Beyond T2 with three-electron density matrices: formaldazine (H₂CNNCH₂), (6e, 6o)

The model geometry is C2, with these bond lengths in Å: C1–N1, C2–N2 1.26; N1–N2 1.27; C1–H1, C2–H3 1.09; C1–H2, C2–H4 1.08. Angles: N2–N1–C1 132°, H1–C1–N1 124°, H2–C1–N1 118°. Dihedrals: C2–N2–N1–C1 102°, N2–N1–C1–H1 −10°, H2–C1–N1–N2 169°. H is the Coulomb Hamiltonian of 6 electrons in the 6 natural orbitals of a ¹A CASSCF/cc-pVDZ solution, with 12 inner orbitals (6 a, 6 b) kept full. This finite model is defined by its integrals in double precision, and its lower bounds say nothing about the continuum.

Orbitals (C2 labels; main atomic weights):
1 (a): σ(N1–N2); N 2p 83%, N 2s 14%
2 (a): π(C–N); N 2p 50%, C 2p 48%
3 (b): π(C–N); C 2p 50%, N 2p 49%
4 (a): π*(C–N, N–N); C 2p 50%, N 2p 48%
5 (b): π*(C–N, N–N); C 2p 50%, N 2p 49%
6 (b): σ*(N1–N2); N 2p 60%, N 2s 34%

The determinant Φ with occupations |222000⟩ lies at −186.8775 hartree. E is H's lowest singlet eigenvalue, in millihartree (mEh) from there, and −E will be called the correlation energy. How much of the gap that the two-electron conditions leave do the four three-electron conditions close, and which of them matter?

Energy bounds are rounded outwards (lower ones down, upper ones up). The gaps and percentages that follow come from the printed numbers.

⟨H⟩ is linear in the one- and two-electron density matrices (the moments), so its minimum under conditions that every state obeys is a lower bound, here certified in interval arithmetic. The minimizing moments are called the optimum. With annihilators a, occupations n = a†a and their total N, ⟨B†B⟩ ≥ 0 for any linear combination B of monomials aa (D), a†a† (Q) or a†a (G). For aaa (T1) or a†aa (T2), the three-electron terms cancel in ⟨B†B + BB†⟩ ≥ 0. The moments are spin-invariant, and obey the sum rules ⟨X(N − 6)⟩ = ⟨XS_z⟩ = 0 for X = 1 or a†a.

Full CI (92 ¹A functions) gives a state Ψ with the leading weights |222000⟩ 0.913, |211110⟩ 0.038, |220020⟩ 0.011, |202200⟩ 0.011, |220200⟩ 0.0085, |202020⟩ 0.0073. Ψ proves E ≤ −87.7022 and is numerically exact, so a lower bound's gap to that is its own slack. With two-electron moments alone:
conditions | E ≥ | gap | gap over −E | seconds
DQG | −91.60 | 3.8978 | 4.4% | 0.09
DQG+T1 | −88.459 | 0.7568 | 0.86% | 0.2
DQG+T1+T2 | −87.7945 | 0.0923 | 0.11% | 0.7

T1 and T2 each ask only that a sum of two squares be positive. With three-electron moments as further unknowns, each square can be held positive alone: ⟨B†B⟩ ≥ 0 for B of type aaa (D3) and a†a†a† (Q3), which add up to T1, and a†aa (E3) and a†a†a (F3), which add up to T2. The sum rules, now also with X = a†a†aa, tie the 20 electron triples to the 15 pairs. The unknowns grow from 201 to 1,571, and the new conditions are matrices of these sizes, by spatial symmetry.
operators | a | b
D3, Q3, spin 1/2 | 35 | 35
D3, Q3, spin 3/2 | 10 | 10
E3, F3, spin 1/2 | 108 | 108
E3, F3, spin 3/2 | 45 | 45

Each line below adds some of them to DQG+T1+T2. An eigenvalue is the least value of a condition's mean square over B with coefficients of norm 1, and the last column has those below −10⁻⁵ of the conditions left out, at the optimum found. That optimum is uncertified. Its three-electron moments do not enter ⟨H⟩ and need not be unique, so one violated inequality can sometimes be mended at no cost, even where the whole condition cannot.
added | E ≥ | gap over −E | share of the DQG+T1+T2 gap closed | seconds | eigenvalues
D3 and Q3 | −87.7944 | 0.11% | 0.1% | 4.9 | E3 −0.00069, F3 −0.00073
E3 | −87.7110 | 0.010% | 90% | 6.0 | Q3 −0.00020, F3 −0.00026
F3 | −87.7122 | 0.011% | 89% | 6.7 | D3 −0.00028, E3 −0.00033
E3 and F3 | −87.7046 | 0.0027% | 97% | 7.1 | –
all four | −87.7045 | 0.0026% | 98% | 8.4 | –

With D3 and Q3, the optimum violates F3, for example on orbitals 1 [σ(N1–N2)], 3 [π(C–N)] and 6 [σ*(N1–N2)]. Take B₁ = a†₃↑a†₆↑a₁↓ and B₂ = a†₁↑a†₃↑a₆↓.
rounded mean of | Ψ | optimum
B₁†B₁ = n₁↓(1−n₃↑)(1−n₆↑) = n₁↓ − n₁↓n₃↑ − n₁↓n₆↑ + n₁↓n₃↑n₆↑ | 0.04021 | 0.04020
B₂†B₂ = (1−n₁↑)(1−n₃↑)n₆↓ | 0.00030 | 0.00020
B₁†B₂ = (1−n₃↑)a†₁↑a†₁↓a₆↓a₆↑ | −0.00338 | −0.00341
In the last column the cross term's size exceeds the Cauchy–Schwarz limit √(0.04020×0.00020) = 0.00284. For B = B₁ + 9B₂, ⟨B†B⟩ = 0.04020 + 81×0.00020 − 18×0.00341 = −0.00498, against 0.00367 in Ψ. T2 lets this pass, because the optimum's ⟨BB†⟩ is about 76, which makes up for it. Imposing this 2×2 block alone gains next to nothing.

With E3, the optimum violates F3, for example on orbitals 1 [σ(N1–N2)], 2, 3 [π(C–N)] and 4, 5 [π*(C–N, N–N)]. Take B₁ = a†₄↓a†₅↑a₁↓, B₂ = a†₄↑a†₅↓a₁↓, B₃ = a†₂↓a†₃↑a₁↓ and B₄ = a†₂↑a†₃↓a₁↓.
rounded mean of | Ψ | optimum
B₁†B₁ = n₁↓(1−n₄↓)(1−n₅↑) = n₁↓ − n₁↓n₄↓ − n₁↓n₅↑ + n₁↓n₄↓n₅↑ | 0.932321 | 0.932210
B₂†B₂ = n₁↓(1−n₄↑)(1−n₅↓) | 0.932275 | 0.932162
B₃†B₃ = n₁↓(1−n₂↓)(1−n₃↑) | 0.020360 | 0.020226
B₄†B₄ = n₁↓(1−n₂↑)(1−n₃↓) | 0.020358 | 0.020222
B₁†B₂ = n₁↓a†₄↑a†₅↓a₅↑a₄↓ | −0.018499 | −0.018420
B₁†B₃ = n₁↓a†₂↓a†₃↑a₅↑a₄↓ | 0.102844 | 0.102638
B₁†B₄ = n₁↓a†₂↑a†₃↓a₅↑a₄↓ | −0.089305 | −0.089060
B₂†B₃ = n₁↓a†₂↓a†₃↑a₅↓a₄↑ | −0.089304 | −0.089054
B₂†B₄ = n₁↓a†₂↑a†₃↓a₅↓a₄↑ | 0.102842 | 0.102637
B₃†B₄ = n₁↓a†₂↑a†₃↓a₃↑a₂↓ | −0.018519 | −0.018384
For B = B₁ − B₂ − 5B₃ + 5B₄, the last column gives ⟨B†B⟩ = 0.932210 + 0.932162 + 25×0.020226 + 25×0.020222 + 2×0.018420 − 10×0.102638 − 10×0.089060 − 10×0.089054 − 10×0.102637 + 50×0.018384 = −0.002278, against 0.002544 in Ψ. T2 lets this pass, because the optimum's ⟨BB†⟩ is about 0.33, which makes up for it. Imposing this 4×4 block alone gains next to nothing.

With F3, the optimum violates E3, for example on orbitals 2, 3 [π(C–N)], 4, 5 [π*(C–N, N–N)] and 6 [σ*(N1–N2)]. Take B₁ = a†₆↓a₃↓a₂↑, B₂ = a†₆↓a₃↑a₂↓, B₃ = a†₆↓a₅↑a₄↓ and B₄ = a†₆↓a₅↓a₄↑.
rounded mean of | Ψ | optimum
B₁†B₁ = n₂↑n₃↓(1−n₆↓) = n₂↑n₃↓ − n₂↑n₃↓n₆↓ | 0.93254 | 0.93246
B₂†B₂ = n₂↓n₃↑(1−n₆↓) | 0.93249 | 0.93241
B₃†B₃ = n₄↓n₅↑(1−n₆↓) | 0.02036 | 0.02026
B₄†B₄ = n₄↑n₅↓(1−n₆↓) | 0.02037 | 0.02026
B₁†B₂ = (1−n₆↓)a†₂↑a†₃↓a₃↑a₂↓ | −0.01851 | −0.01849
B₁†B₃ = (1−n₆↓)a†₂↑a†₃↓a₅↑a₄↓ | −0.08931 | −0.08919
B₁†B₄ = (1−n₆↓)a†₂↑a†₃↓a₅↓a₄↑ | 0.10284 | 0.10276
B₂†B₃ = (1−n₆↓)a†₂↓a†₃↑a₅↑a₄↓ | 0.10285 | 0.10277
B₂†B₄ = (1−n₆↓)a†₂↓a†₃↑a₅↓a₄↑ | −0.08930 | −0.08918
B₃†B₄ = (1−n₆↓)a†₄↓a†₅↑a₅↓a₄↑ | −0.01849 | −0.01840
For B = B₁ − B₂ + 5B₃ − 5B₄, the last column gives ⟨B†B⟩ = 0.93246 + 0.93241 + 25×0.02026 + 25×0.02026 + 2×0.01849 − 10×0.08919 − 10×0.10276 − 10×0.10277 − 10×0.08918 + 50×0.01840 = −0.00415, against 0.00180 in Ψ. T2 lets this pass, because the optimum's ⟨BB†⟩ is about 0.32, which makes up for it. Imposing this 4×4 block alone gains next to nothing.

The optima can be compared with Ψ. In this selection, n with no arrow counts both spins, and S is an orbital's spin.
rounded mean of | Ψ | all four | DQG+T1+T2 | DQG
n₁ | 1.984 | 1.984 | 1.984 | 1.982
n₂ | 1.920 | 1.920 | 1.920 | 1.918
n₃ | 1.918 | 1.917 | 1.917 | 1.915
n₄ | 0.082 | 0.082 | 0.082 | 0.085
n₅ | 0.081 | 0.081 | 0.081 | 0.083
n₆ | 0.016 | 0.016 | 0.016 | 0.018
a†₅↑a†₅↓a₃↓a₃↑ | −0.106 | −0.106 | −0.106 | −0.117
a†₄↑a†₄↓a₂↓a₂↑ | −0.105 | −0.105 | −0.106 | −0.117
a†₄↑a†₄↓a₃↓a₃↑ | −0.092 | −0.093 | −0.092 | −0.085
S₂·S₃ | −0.028 | −0.028 | −0.028 | −0.029
S₄·S₅ | −0.028 | −0.028 | −0.028 | −0.028

So −87.7045 ≤ E ≤ −87.7022. The three-electron conditions divide the gap by about 0.0923/0.0023 = 40, for 12 times the run time.